Relaxation rate of a birth–death process with stimulated and spontaneous emission

A count n = 0, 1, 2, … rises by one at rate b(n) = 3n/(n + 2) + (n + 1) (saturating self-activation + stimulated and spontaneous emission) and falls by one at rate d(n) = 0.2n(n + 2) + 0.5 min(n, 2) (recombination with an excess partner + service). Bound the generator's gap Δ, with no cut-off on n.

Bounds are rounded outwards (lower ones down, upper ones up), and the constant B in Hardy's inequality is rounded up. Percentages come from the printed bounds.

For any observable f, the differences f(n+1) − f(n) decay under a tridiagonal matrix whose row n is −d(n), a(n) = b(n) + d(n+1), −b(n+1). Constants drop out, so its lowest level is Δ. A positive trial vector with successive ratios v(n) gives Chen's Barta-type bound Δ ≥ inf κ(n), κ = a(n) − d(n)/v(n−1) − b(n+1)v(n).
With v = 1, κ = (2n³ + 8n² + 2n − 42)/[5(n + 2)(n + 3)] for n ≥ 2, and runs −0.9, 0, 0.1, 0.6, 37/35, 1.49, …. Its least value is at n = 0, and gives no bound.

From π(n+1)/π(n) = b(n)/d(n+1), the equilibrium π runs 0.1198, 0.1089, 0.1256, 0.1413, 0.1413, 0.1237, 0.0950, 0.0646, 0.0393, 0.0215, 0.0107, 0.0049, 0.0021, …, with median 4 and peaks at 0 and 4. Hardy's inequality gives Δ ≥ 1/(4B), where B is the largest product of a tail's probability and the resistance Σ1/(πb) between it and the median. From the unrounded π, the largest on each side are 0.120 × 14.4 for n ≤ 0 and 0.239 × 2.00 for n ≥ 6. So Δ ≥ 1/(4 × 1.73) ≥ 0.144.

To force κ ≥ x, take p(n) = b(n+1)v(n) from the pivots p(n) = a(n) − x − b(n)d(n)/p(n−1):
n | b | d | a | p at x = 0.6, rounded down | at 0.61, up
0 | 1 | 0 | 2.1 | 1.5 | 1.49
1 | 3 | 1.1 | 5.6 | 2.8 | 2.776
2 | 4.5 | 2.6 | 8.5 | 3.721 | 3.676
3 | 5.8 | 4 | 11.6 | 4.765 | 4.679
4 | 7 | 5.8 | 15 | 5.879 | 5.713
5 | 57/7 | 8 | 656/35 | 7.062 | 6.731
6 | 9.25 | 10.6 | 22.85 | 8.365 | 7.674
7 | 31/3 | 13.6 | 82/3 | 9.933 | 8.411
8 | 11.4 | 17 | 32.2 | 12.08 | 8.549
9 | 137/11 | 20.8 | 412/11 | 15.4 | 6.543
10 | 13.5 | 25 | 43.1 | – | −9.091
As p(9) ≥ b(10), continue with v = 1. Then κ(10 + j) − 0.6 ≥ (2j³ + 65j² + 687j + 2310)/[5(j + 12)(j + 13)] ≥ 0, so Δ ≥ 0.6. The pivot −9.091 shows that a finite block has a level at or below 0.61, so Δ ≤ 0.61.

The same two tests, with x optimized:
pivots kept | tail v | Δ ≥ | Δ ≤ | width over the best upper bound | seconds
2 | 1 | none | 1.33 | – | 0.1
5 | 1 | 0.358 | 0.749 | 64% | 0.1
7 | 1 | 0.555 | 0.654 | 16% | 0.1
10 | 1 | 0.6035 | 0.6122 | 1.4% | 0.1
12 | 1 | 0.60601 | 0.60733 | 0.22% | 0.1
15 | 1 | 0.606331 | 0.606381 | 0.0082% | 0.1
17 | 1 | 0.606340 | 0.606345 | <0.001% | 0.1

So 0.606340 ≤ Δ ≤ 0.606345, a width of under 0.001% of the upper bound. Hardy reaches 24% of that bound. The test function n has ⟨b⟩/Var n ≈ 6.36/6.57, about 1.60 times that bound (uncertified).